A stack of three layers of electrons and holes

Fermions with the Coulomb interaction fill parallel planes, each with density 1/(πr_s²) and a neutralizing background in that plane, with no tunnelling. In Hartree units, we bound the ground-state energy per particle, ε, for d = 0.5, 1 and 2.

Layer | Height z | Charge | r_s | Flavours | Principal masses
1 | 0 | −1 | 1 | 1 | 2
2 | d | −1 | 0.8 | 1 | 0.5, 2
3 | 2d | 1 | 1 | 2 | 0.5

Bounds on ε are rounded outwards (lower ones down, upper ones up). Gaps and the trial's gain come from the printed numbers.

A layer with ν flavours has kinetic energy at least t = 1/(ν m r_s²), and its Fermi sea has the exchange energy −8/(3π√ν r_s), with m the masses' geometric mean and exchange reduced by the ellipse. From above, each layer is independently a sea, a polarized sea or a crystal (a polarized determinant of Gaussians on a triangular lattice). Let x be its share of the particles.

Layer | Share x | t | Exchange | Best state | Kinetic | Potential
1 | 16/57 | 0.5000 | −0.849 | sea | 0.5000 | −0.8488
2 | 25/57 | 1.5625 | −1.03 | sea | 1.5625 | −1.0300
3 | 16/57 | 1.0000 | −0.600 | sea | 1.0000 | −0.6002
So Σxt = 1.1064 and ε ≤ 0.248.

From below (Onsager, Lieb–Narnhofer), smear each charge of layer i, and its background, over a ball of radius Rᵢ, and let zᵢⱼ be the layers' distances. By Newton's theorem that can only lower repulsion, and leaves attraction alone if Rᵢ + Rⱼ ≤ zᵢⱼ. The smeared energy is positive, once the self-energies 3x/(5R) are added. A sheet's potential is −2πn|z|, so unsmearing the backgrounds costs xᵢ⟨|zᵢⱼ + h − h′| − zᵢⱼ⟩/r_s,j² for each ordered pair of layers, h and h′ being heights in their balls. Within a layer that's 18xR/(35r_s²). For hollow shells 3/5 and 18/35 become 1/2 and 2/3.

d = 0.5 | 1 | 2 | 3
R | 0.77 | 0.27 | 0.23
R/r_s | 0.77 | 0.34 | 0.23
self-energy | 0.2187 | 0.9747 | 0.7323
own background | 0.1112 | 0.0952 | 0.0332
Opposite charges about touch for 1–3 (0.77 + 0.23 ≤ 1) and 2–3 (0.27 + 0.23 ≤ 0.5). The overlap 1–2 (0.77 + 0.27 > 0.5) costs 0.0204. So ε ≥ 1.1064 − 1.9257 − 0.2396 − 0.0204, which certifies −1.080.

d = 1 | 1 | 2 | 3
R | 1 | 0.52 | 0.48
R/r_s | 1.0 | 0.65 | 0.48
self-energy | 0.1684 | 0.5061 | 0.3509
own background | 0.1444 | 0.1833 | 0.0693
Opposite charges about touch for 2–3 (0.52 + 0.48 ≤ 1). The overlap 1–2 (1 + 0.52 > 1) costs 0.0035. So ε ≥ 1.1064 − 1.0254 − 0.3970 − 0.0035, which certifies −0.320.

d = 2 | 1 | 2 | 3
R | 1.08 | 0.86 | 1.08
R/r_s | 1.1 | 1.1 | 1.1
self-energy | 0.1559 | 0.3060 | 0.1559
own background | 0.1559 | 0.3031 | 0.1559
Opposite charges about touch for 2–3 (0.86 + 1.08 ≤ 2). No two layers' balls overlap. So ε ≥ 1.1064 − 0.6178 − 0.6149, which certifies −0.127.

ε ≥ | d = 0.5 | d = 1 | d = 2
equal shells | −1.102 (R = 0.25) | −0.310 (R = 0.5) | −0.183 (R = 0.78)
unequal shells | −0.851 | −0.265 | −0.175
unequal balls | −1.080 | −0.320 | −0.127
best gap/0.858, the trial's gain over Σxt | 128% | 60% | 44%